Eight s and d bosons between the U(5) and O(6) limits: the lowest L = 0 level

In the interacting boson model of a nucleus, eight bosons occupy one s and five d states. With n_d the number of d bosons, d̃_m = (−1)^m d_(−m) and T_k = [d† × d̃] coupled to rank k,
H = 65 n_d − Q·Q + 5 T₃·T₃, Q = d†s + s†d̃,
in units of the quadrupole strength. Bound E, the lowest energy with angular momentum L = 0.

After allowing for any numerical error, bounds are rounded outwards (lower ones down, upper ones up), and gaps come from the printed numbers. In the pair matrices, diagonal elements are rounded down, and the others away from zero.

Q is a generator of O(6), and Q·Q = σ(σ + 4) − τ(τ + 3) in the labels of O(6) and O(5). Also T₃·T₃ = τ(τ + 3)/2 − L(L + 1)/10. So at L = 0, H = f − σ(σ + 4), with f = 65 n_d + 3.5 τ(τ + 3), and E is at least the sum of the parts' minima. This L allows τ = 0, 3, 6 with n_d = τ, τ + 2, …, and f is least at n_d = 0, τ = 0. With σ ≤ 8, E ≥ 0 − 96 ≥ −96.00. The two parts both conserve τ, and together are tridiagonal in n_d, since σ(σ + 4) = 8·12 − P†P with P = d̃·d̃ − s². At τ = 0 the diagonal is (−40, 74, 204, 350, 512) and the off-diagonal −(√560, √840, √648, √176), with no eigenvalue below −44.86. Next, τ = 3 has none below 178.85 and τ = 6 none below 484.58. So E ≥ −44.86, which is sharp up to rounding, as these matrices are all of H.

H is also a sum over 28 pairs, once one-body terms are shared among 7 partners. On the pair states (s², d²) of spin 0, (sd, d²) of spin 2 and d² of spin 4, the pair Hamiltonian, rounded so that its lowest eigenvalues can only fall, is [−1.4286, −4.4722; −4.4722, 6.2857], [7.4285, 0; 0, 28.2857] and 21.2857, with lowest eigenvalues ≥ −3.4773, 7.4285 and 21.2857. So E ≥ 28·(−3.4773) ≥ −97.37. Fixing ⟨L·L⟩ = 0 gives −56.97. That optimum is no state, since its unrounded moments give ⟨T₃·T₃⟩ ≈ −0.87.

Squares of one-body operators can't be negative, so they can be subtracted from H first, as can any multiple of L·L, which vanishes in this sector. The best choice, rounded, is O₁†·O₁ + 16.937 T₃·T₃ + 1.1937 L·L, with O₁ = −0.239 d†s + 1.989 s†d̃. The pair matrices become [−1.5102, −2.3463; −2.3463, 58.0822], [−1.6013, 0; 0, −1.6028] and −1.6028, with lowest eigenvalues ≥ −1.6025, −1.6028 and −1.6028. So E ≥ 28·(−1.6028) ≥ −44.88. Unrounded, the bound is −44.87. Reoptimized, it falls to −48.79 without the squares of rank 2 and −44.90 without T₃·T₃, while any other one kind can be left out to these digits.

The lowest L = 0 states of the three symmetry limits, and diagonalization (105 states), give upper bounds. The relaxations' moments are uncertified.
source | bound on E | ⟨n_d⟩ | ⟨n_d²⟩ | ⟨Q·Q⟩ | ⟨T₃·T₃⟩
U(5) vibrator | ≤ −39.99 | 0 | 0 | 40.00 | 0
O(6) γ-soft rotor | ≤ 106.23 | 3.11 | 12.06 | 96.00 | 0.00
SU(3) rotor | ≤ 267.86 | 4.98 | 26.80 | 78.67 | 4.59
diagonalization | ≤ −44.85 | 0.08 | 0.17 | 50.23 | 0.00
with squares (40 ms) | ≥ −44.87 | 0.08 | 0.17 | 50.30 | 0.00
pairs and L·L (30 ms) | ≥ −56.97 | 0.29 | 2.33 | 71.53 | −0.87
So −44.86 ≤ E ≤ −44.85, with the lower bound from the tridiagonal matrices. Relative to the quadrupole energy 50.23, the gaps are 102% for the separate Casimirs, 24% for pairs with ⟨L·L⟩ fixed and 0.040% with squares.

Two lower bounds and the upper bound, for even L up to 8:
L | tridiagonal | with squares | E ≤
0 | −44.86 | −44.87 | −44.85
2 | 17.25 | −31.85 | 17.26
4 | 84.91 | −1.37 | 84.92
6 | 157.85 | 47.97 | 157.86
8 | 235.88 | 117.36 | 235.89
E(2) − E(0) lies between 62.10 and 62.12, and the ratio [E(4) − E(0)]/[E(2) − E(0)] between 2.08 and 2.09, which excludes a harmonic vibrator's 2 and a rigid rotor's 10/3.